Three proposed lower bounds for one electron and charges 2 and 1/2 at R = 1.6

In atomic units and in the continuum, h = −∇²/2 − 2/r₁ − 1/(2r₂), with the centres fixed 1.6 apart. E is its lowest level.
Test these claims.
(a) Each centre binds the electron by at most its own 1s energy, so E ≥ −2 − 1/8.
(b) Give the centres 2/3 and 1/3 of the kinetic energy: E ≥ −2/(2/3) − (1/8)/(1/3).
(c) exp(−2r₁ − r₂/2) has the local energy −17/8 − cos θ, with θ the angle at the electron. Where r₁ = r₂ = 1.6, θ = 60°, and the electron is mostly closer, so E ≥ −17/8 − 1/2.

Final and intermediate bounds are rounded outwards (lower ones down, upper ones up), with their coefficients and those of P rounded in the safe direction. Gaps come from the printed bounds.

1. A bound that holds. Put ξ = (r₁ + r₂)/1.6, η = (r₂ − r₁)/1.6, x = (1 − η)/2 and ψ = (ξ + c)^σ·e^(βη − pξ)P(x), with σ = 4/(2p) − 1. Then hψ/ψ + 2p²/1.6² = (GP/P − f)/(2r₁r₂), where y = 1/(ξ + c),
f = σ[2pc + σ + 1 − 2(p(c² − 1) + cσ)y + (σ − 1)(c² − 1)y²] and GP = x(1 − x)(4(p² − β²)P + 4βP′ − P″) + (1 − 2x)((2β − 2.4)P − P′).
By Barta's inequality, P > 0 and GP ≥ P·max f prove that h is at least −2p²/R², with R the distance between the centres. P comes from the power series, and a polynomial is nonnegative on [0, 1] if its coefficients' running sums are.
At p = 1.73, σ = 4/3.46 − 1 ≈ 0.15607, and c = 0.96 gives f ≤ 0.699 − 0.004y + 0.011y² ≤ 0.700 for 0 < y ≤ 1/1.96.
With β = 1.2, P = 1 − 0.7x + 0.48x² − 0.01x³ + 0.15x⁴ has GP − 0.700P = 0.0216x + 0.04228x² + 0.064688x³ + 2.875316x⁴ − 1.886144x⁵ − 0.93174x⁶, with running sums 0, 0.0216, 0.06388, 0.128568, 3.003884, 1.11774, 0.186.
So E ≥ −2·1.73²/1.6² ≥ −2.3383.

2. A trial state. Take e^(−1.66ξ)Y with Y = 1 + 1.4η + 1.4η² + 0.7η³. The volume element is (ξ² − η²)dξ dη. So for charges Z₁ and Z₂ and a decay rate w in ξ, ⟨h⟩ = 2⟨w²(ξ² − 1) + (1 − η²)Y′²/Y² − R(Z₁ + Z₂)ξ − R(Z₁ − Z₂)η⟩/(R²⟨ξ² − η²⟩), with separate averages over ξ and η. The weight e^(−3.32ξ) on ξ > 1 gives ⟨ξ⟩ = 108/83 and ⟨ξ²⟩ = 12289/6889. Also
Y² = 1 + 2.8η + 4.76η² + 5.32η³ + 3.92η⁴ + 1.96η⁵ + 0.49η⁶ and (1 − η²)Y′² = 1.96 + 7.84η + 11.76η² + 3.92η³ − 9.31η⁴ − 11.76η⁵ − 4.41η⁶.
The weight Y² has mean 5161/1500 on |η| < 1, and gives ⟨η⟩ = 3416/5161, ⟨η²⟩ = 8549/15483 and ⟨(1 − η²)Y′²/Y²⟩ = 5082/5161. So
⟨h⟩ ≈ 2(1.66²·0.78386 + 0.984693 − 4·1.30120 − 2.4·0.661887)/(1.6²(1.78386 − 0.552154)), and ⟨h⟩ ≤ −2.3142.

3. The claims.
(a) comes to −2.125, and is false: the trial state lies at least 0.1892 below it. Each 1s energy uses the whole kinetic energy, and h has it only once.
(b) comes to −3.375, and is sound. The best share for the first is 4/5, which gives −25/8.
(c) comes to −2.625. That's true, as E ≥ −2.3383, but the argument fails. Barta's bound needs the least local energy anywhere, however unlikely the place. On the axis beyond either centre θ = 0, which gives −25/8.

Result: −2.3383 ≤ E ≤ −2.3142. Relative to the trial state's total binding, 2.3142, the gaps are 1.0% (local energy) and 45.8% (claim (b)).